Casimir bounds for Fe₁₄ as a rhombic dodecahedron

All 14 sites are Fe³⁺ (s = 5/2). H = Σ J Sᵢ·Sⱼ over 24 bonds (model values, cm⁻¹):
J = 40 on 2–7, 3–12, 5–6, 10–14
J = 20 on 1–6, 2–13, 9–10, 11–12
J = 10 on 1–2, 1–4, 2–3, 3–4, 4–5, 4–11, 5–10, 6–7, 6–9, 7–8, 8–9, 8–13, 8–14, 10–11, 12–13, 12–14
Bound E₀, the lowest of its 7.8×10¹⁰ energies, by splitting H into solvable pieces.

Bounds, including those in the coupled state's steps, are rounded outwards (lower ones down, upper ones up). Gaps, the slack and its shares come from the printed numbers.

If H is a sum of pieces, E₀ is at least the sum of their lowest eigenvalues. S(A) sums the spins on the sites A, so S(A)² = Σ s(s+1) + 2Σ Sᵢ·Sⱼ. Two such spins of sizes a and b, coupled to c (written a ⊗ b → c), have S(A)·S(B) = [c(c+1) − a(a+1) − b(b+1)]/2. Images are under the 4 symmetries generated by (1 11)(2 10)(3 5)(6 12)(7 14)(9 13) and (1 9 11 13)(2 6 10 12)(3 7 5 14)(4 8).

Minimizing each bond, E₀ ≥ −16×10×(5/2)×(5/2 + 1) − 4×20×(5/2)×(5/2 + 1) − 4×40×(5/2)×(5/2 + 1) = −3500. That would need S₂·S(1,3,7,13) = −4×8.75 = −35, below its minimum −27.5.

A star is a site with some of its neighbours. A linear program shares the couplings among stars:
  10 S₄·S(1,3,5,11) ≥ −10×(5/2)×(10 + 1) = −275; likewise S₈·S(7,9,13,14)
  10 S₂·S(1,3,7) ≥ −10×(5/2)×(15/2 + 1) = −212.5; likewise S₆·S(5,7,9), S₁₀·S(5,11,14) and S₁₂·S(3,13,14)
  20 S₂·S(7,13) ≥ −20×(5/2)×(5 + 1) = −300; likewise S₆·S(1,5), S₁₀·S(9,14) and S₁₂·S(3,11)
  10 S₂·S₇ ≥ −10×(5/2)×(5/2 + 1) = −87.5; likewise S₃·S₁₂, S₅·S₆ and S₁₀·S₁₄
Pairs in several pieces get their full J: 20 + 2×10 = 40 on 2–7 (and pairs equivalent by symmetry). So E₀ ≥ −2×275 − 4×212.5 − 4×300 − 4×87.5 = −2950. Bicliques such as S(1,3)·S(2,4) gain nothing.

Any state's mean energy bounds E₀ from above. A collinear state with 2, 4, 6, 8, 10, 12 down satisfies every bond and gives −4×250 − 4×125 − 16×62.5 = −2500. In a coupled state Sᵢ acts as gᵢS(A) (projection theorem), with g = 1 at first. Joining A to B adds the energy K times the product S(A)·S(B), where K = Σ J gᵢgⱼ over the bonds between them:
  Align S(1,5,9) to 15/2: g = 1/3.
  Align S(2,8) to 5: g = 1/2.
  Align S(4,12) to 5: g = 1/2.
  Align S(11,14) to 5: g = 1/2.
  S(1,5,9) with S₆, 15/2 ⊗ 5/2 → 5: product (30 − 63.75 − 8.75)/2 = −21.25, K = 20×(1/3) + 40×(1/3) + 10×(1/3) = 70/3, energy −2975/6; g scales by (63.75 − 21.25)/30 = 17/12 and −5/12.
  S(1,5,6,9) with S(11,14), 5 ⊗ 5 → 10: product (110 − 30 − 30)/2 = 25, K = 0, energy 0; g scales by 1/2 and 1/2.
  S(1,5,6,9,11,14) with S₁₀, 10 ⊗ 5/2 → 15/2: product (63.75 − 110 − 8.75)/2 = −27.5, K = 10×(17/72) + 20×(17/72) + 10×(1/4) + 40×(1/4) = 235/12, energy −12925/24; g scales by (110 − 27.5)/63.75 = 22/17 and −5/17.
  S(1,5,6,9,10,11,14) with S₁₃, 15/2 ⊗ 5/2 → 10: product (110 − 63.75 − 8.75)/2 = 18.75, K = 0, energy 0; g scales by (63.75 + 18.75)/110 = 3/4 and 1/4.
  S(1,5,6,9,10,11,13,14) with S₃, 10 ⊗ 5/2 → 25/2: product (168.75 − 110 − 8.75)/2 = 25, K = 0, energy 0; g scales by (110 + 25)/168.75 = 4/5 and 1/5.
  S(1,3,5,6,9,10,11,13,14) with S(4,12), 25/2 ⊗ 5 → 15/2: product (63.75 − 168.75 − 30)/2 = −67.5, K = 2×10×(11/60)×(1/2) + 2×10×(1/5)×(1/2) + 40×(1/5)×(1/2) + 2×10×(33/170)×(1/2) + 20×(33/170)×(1/2) = 1195/102, energy −53775/68; g scales by (168.75 − 67.5)/63.75 = 27/17 and −10/17.
  S(1,3,4,5,6,9…14) with S₇, 15/2 ⊗ 5/2 → 10: product (110 − 63.75 − 8.75)/2 = 18.75, K = 10×(−297/1156) = −1485/578, energy < −48.17; g scales by (63.75 + 18.75)/110 = 3/4 and 1/4.
  S(1,3…7,9…14) with S(2,8), 10 ⊗ 5 → 5: product (30 − 110 − 30)/2 = −55, K = 2×10×(297/1360)×(1/2) + 2×10×(81/340)×(1/2) + 40×(1/4)×(1/2) + 10×(1/4)×(1/2) + 20×(81/340)×(1/2) + 10×(2673/11560)×(1/2) = 8297/578, energy < −789.50.
So E₀ ≤ −2975/6 − 12925/24 − 53775/68 − 48.17 − 789.50 < −2662.8, with S = 5.

method | certified E₀ | relative gap to −2763.3
24 bonds | ≥ −3500.0 | 27%
+ 98 stars | ≥ −2950.0 | 6.8%
+ 12 bicliques | ≥ −2950.0 | 6.8%
+ mixtures of S(A)², S(B)², S(A)·S(B) on pairs, ≤ 6 connected sites, stars or bicliques (0.3 s) | ≥ −2950.0 | 6.8%
SDP, ⟨O†O⟩ ≥ 0 for O linear in the spins (25 moments, <0.1 s) | ≥ −3500.1 | 27%
SDP, O quadratic (1091 moments, 2 s) | ≥ −2766.6 | 0.12%
collinear | ≤ −2500.0 | 9.5%
coupled | ≤ −2662.8 | 3.6%
matrix-product state (80 multiplets kept, S = 5, 5 s) | ≤ −2763.3 | 0

Uncertified ⟨Sᵢ·Sⱼ⟩, averaged over images, in the matrix-product state (coupled state in brackets): −6.18 (−6.68) on 1–2, −6.81 (−6.32) on 1–4, −6.82 (−6.67) on 1–6, −5.94 (−6.10) on 2–3, −7.50 (−6.90) on 2–7, −6.50 (−6.54) on 3–4. The last split's slack, −2763.3 + 2950 = 186.7, divides among its pieces by how far their means in that state (from unrounded correlations) exceed their minima:
piece | mean | minimum | share with images
10 S₂·S(1,3,7) | −196.2 | −212.5 | 35%
20 S₂·S(7,13) | −286.4 | −300 | 29%
10 S₂·S₇ | −75 | −87.5 | 27%
10 S₄·S(1,3,5,11) | −266.3 | −275 | 9%